Ground-state bootstrap of three planar rotors with gear-like coupling

The angles φⱼ have period 2π, and nⱼ = −i ∂/∂φⱼ has no cut-off. H = n₁² + n₂² + n₃² + V, with
  V = −6 cos φ₁ + cos φ₂ − 6 cos(φ₁ + φ₃) − 6 cos(2φ₁ + φ₂).
Bound the ground energy E₀ on both sides.

Bounds, including derived ones, are rounded outwards (lower ones down, upper ones up). Gaps and growth factors come from the printed numbers.

The ground state is invariant under (φ₁, φ₂, φ₃) → (−φ₁, −φ₂, −φ₃). For an angle θ, write i[H, θ] = 2κm with [θ, m] = i, and V′ = i[m, V]. The stationarity of m sin tθ is the recursion 2κt⟨m cos tθ m⟩ = ⟨V′ sin tθ⟩ − ½κt³⟨cos tθ⟩. For instance, at t = 1:
  θ = 2φ₁ + φ₂: κ = 5, m = 0.4n₁ + 0.2n₂, V′ = 2.4 sin φ₁ − 0.2 sin φ₂ + 2.4 sin(φ₁ + φ₃) + 6 sin(2φ₁ + φ₂)
    ⟨m cos θ m⟩ = 0.3 − 0.01⟨cos 2φ₁⟩ + 0.12⟨cos(φ₁ + φ₂)⟩ − 0.25⟨cos(2φ₁ + φ₂)⟩ + 0.12⟨cos(φ₁ + φ₂ − φ₃)⟩ − 0.12⟨cos(3φ₁ + φ₂)⟩ + 0.01⟨cos(2φ₁ + 2φ₂)⟩ − 0.12⟨cos(3φ₁ + φ₂ + φ₃)⟩ − 0.3⟨cos(4φ₁ + 2φ₂)⟩
  θ = φ₁ + φ₃: κ = 2, m = 0.5n₁ + 0.5n₃, V′ = 3 sin φ₁ + 6 sin(φ₁ + φ₃) + 6 sin(2φ₁ + φ₂)
    ⟨m cos θ m⟩ = 0.75 + 0.375⟨cos φ₃⟩ − 0.25⟨cos(φ₁ + φ₃)⟩ − 0.375⟨cos(2φ₁ + φ₃)⟩ + 0.75⟨cos(φ₁ + φ₂ − φ₃)⟩ − 0.75⟨cos(2φ₁ + 2φ₃)⟩ − 0.75⟨cos(3φ₁ + φ₂ + φ₃)⟩

For a real periodic F, H is the local energy ε = (H exp F)/exp F plus a positive form in the operators ∂ⱼ − ∂ⱼF. Take
  F = 0.8 cos φ₁ + 0.2 cos φ₂ + 0.8 cos(φ₁ + φ₃) + 0.5 cos(2φ₁ + φ₂)
  ∂₁F = −0.8 sin φ₁ − 0.8 sin(φ₁ + φ₃) − sin(2φ₁ + φ₂)
  ∂₂F = −0.2 sin φ₂ − 0.5 sin(2φ₁ + φ₂)
  ∂₃F = −0.8 sin(φ₁ + φ₃)
  ε = −1.605 − 5.2 cos φ₁ + 1.2 cos φ₂ − 0.64 cos φ₃ + 0.22 cos 2φ₁ − 0.8 cos(φ₁ + φ₂) − 4.4 cos(φ₁ + φ₃) + 0.02 cos 2φ₂ − 3.5 cos(2φ₁ + φ₂) + 0.64 cos(2φ₁ + φ₃) − 0.8 cos(φ₁ + φ₂ − φ₃) + 0.8 cos(3φ₁ + φ₂) + 0.1 cos(2φ₁ + 2φ₂) + 0.64 cos(2φ₁ + 2φ₃) + 0.8 cos(3φ₁ + φ₂ + φ₃) + 0.625 cos(4φ₁ + 2φ₂)
A sum of squares proves ε ≥ −12.4, so E₀ ≥ −12.4. With more harmonics,
  F = cos φ₁ − 0.11 cos φ₂ + 0.08 cos(φ₁ + φ₂) + 0.94 cos(φ₁ + φ₃) + 0.49 cos(2φ₁ + φ₂) + 0.26 cos(φ₁ + φ₂ − φ₃) − 0.05 cos(3φ₁ + φ₂)
  ε = −2.1102 − 4.9373 cos φ₁ + 0.81 cos φ₂ − 0.9816 cos φ₃ + 0.5699 cos 2φ₁ − 0.82 cos(φ₁ + φ₂) − 4.5022 cos(φ₁ + φ₃) + 0.0286 cos(φ₁ − φ₃) + 0.00605 cos 2φ₂ − 0.3352 cos(φ₂ − φ₃) − 0.0055 cos 3φ₁ − 3.32 cos(2φ₁ + φ₂) + 0.992 cos(2φ₁ + φ₃) − 0.0088 cos(φ₁ + 2φ₂) − 0.1412 cos(φ₁ + φ₂ − φ₃) + 0.48 cos(3φ₁ + φ₂) − 0.0475 cos(2φ₁ + 2φ₂) + 0.0752 cos(2φ₁ + φ₂ + φ₃) + 0.401 cos(2φ₁ + φ₂ − φ₃) + 0.8836 cos(2φ₁ + 2φ₃) − 0.0286 cos(φ₁ + 2φ₂ − φ₃) − 0.15 cos(4φ₁ + φ₂) + 0.1231 cos(3φ₁ + 2φ₂) + 0.9212 cos(3φ₁ + φ₂ + φ₃) + 0.0416 cos(2φ₁ + 2φ₂ − φ₃) + 0.58425 cos(4φ₁ + 2φ₂) − 0.141 cos(4φ₁ + φ₂ + φ₃) + 0.3822 cos(3φ₁ + 2φ₂ − φ₃) + 0.1014 cos(2φ₁ + 2φ₂ − 2φ₃) − 0.1715 cos(5φ₁ + 2φ₂) − 0.052 cos(4φ₁ + 2φ₂ − φ₃) + 0.0125 cos(6φ₁ + 2φ₂)
Now ε ≥ −11.78, so E₀ ≥ −11.78.

At level L, an operator O combines products of up to L of V's exponentials, and of up to L − 1 with one nⱼ. Every state has ⟨O†O⟩ ≥ 0, and the ground state is stationary and has ⟨O†[H, O]⟩ ≥ 0 too. The least and greatest ⟨H⟩ that they allow bound E₀, by exactly checked semidefinite duals. The gap is from the lower bound to the best trial energy, relative to the zero-point energy, E₀ − min V ≈ 6.16.

L | operators | lower, from ⟨O†O⟩ alone | lower | upper | gap | seconds
1 | 12 | −11.50 | −11.37 | none | 0.087 | 0.1
2 | 64 | −10.874 | −10.8456 | −9.75 | 0.0016 | 9

Trial states give E₀ ≤ −10.07 (a product state) and E₀ ≤ −10.8358 (all |nⱼ| ≤ 9). With constraints left out at level 2:

restriction | lower | distance from the best trial energy grows by
no product of two exponentials | −10.895 | ×6.0
no new operator uses 2φ₁ + φ₂ | −10.882 | ×4.7
no new operator uses φ₁ + φ₃ | −10.97 | ×14
no new operator uses φ₁ | −10.864 | ×2.9
no new operator uses φ₂ | −10.861 | ×2.6

The constraints bound other means too. The last two columns are uncertified.

mean of | certified at level 2, with ⟨H⟩ ≤ the trial energy | an optimum of ⟨O†O⟩ ≥ 0 at level 1 | product state
cos(2φ₁ + φ₂) | [0.681, 0.694] | 0.70 | 0.61
cos(φ₁ + φ₃) | [0.8119, 0.8170] | 0.82 | 0.79
cos φ₁ | [0.8721, 0.8769] | 0.86 | 0.93
cos φ₂ | [0.562, 0.591] | 0.51 | 0.81
n₁² | [1.709, 1.735] | 1.38 | 1.76
n₁n₂ | [0.467, 0.490] | 0.35 | 0 within 10⁻⁴
n₃² | [0.706, 0.736] | 0.59 | 0.77

The mean of cos φ₂ is provably positive, so that term is frustrated. O = −sin φ₁ + sin φ₂ + 0.4 sin(φ₁ + φ₃) + 0.2 sin(2φ₁ + φ₂) has zero mean, ⟨O[H, O]⟩ ≤ 0.989 and ⟨O²⟩ ≥ 1.034, so E₁ − E₀ ≤ 0.957 (diagonalization gives 0.779). The harmonic approximation min V + ½Σω, with min V ≈ −17 and ω ≈ 0.55, 3.41, 9.06, gives −10.49, which is provably too high.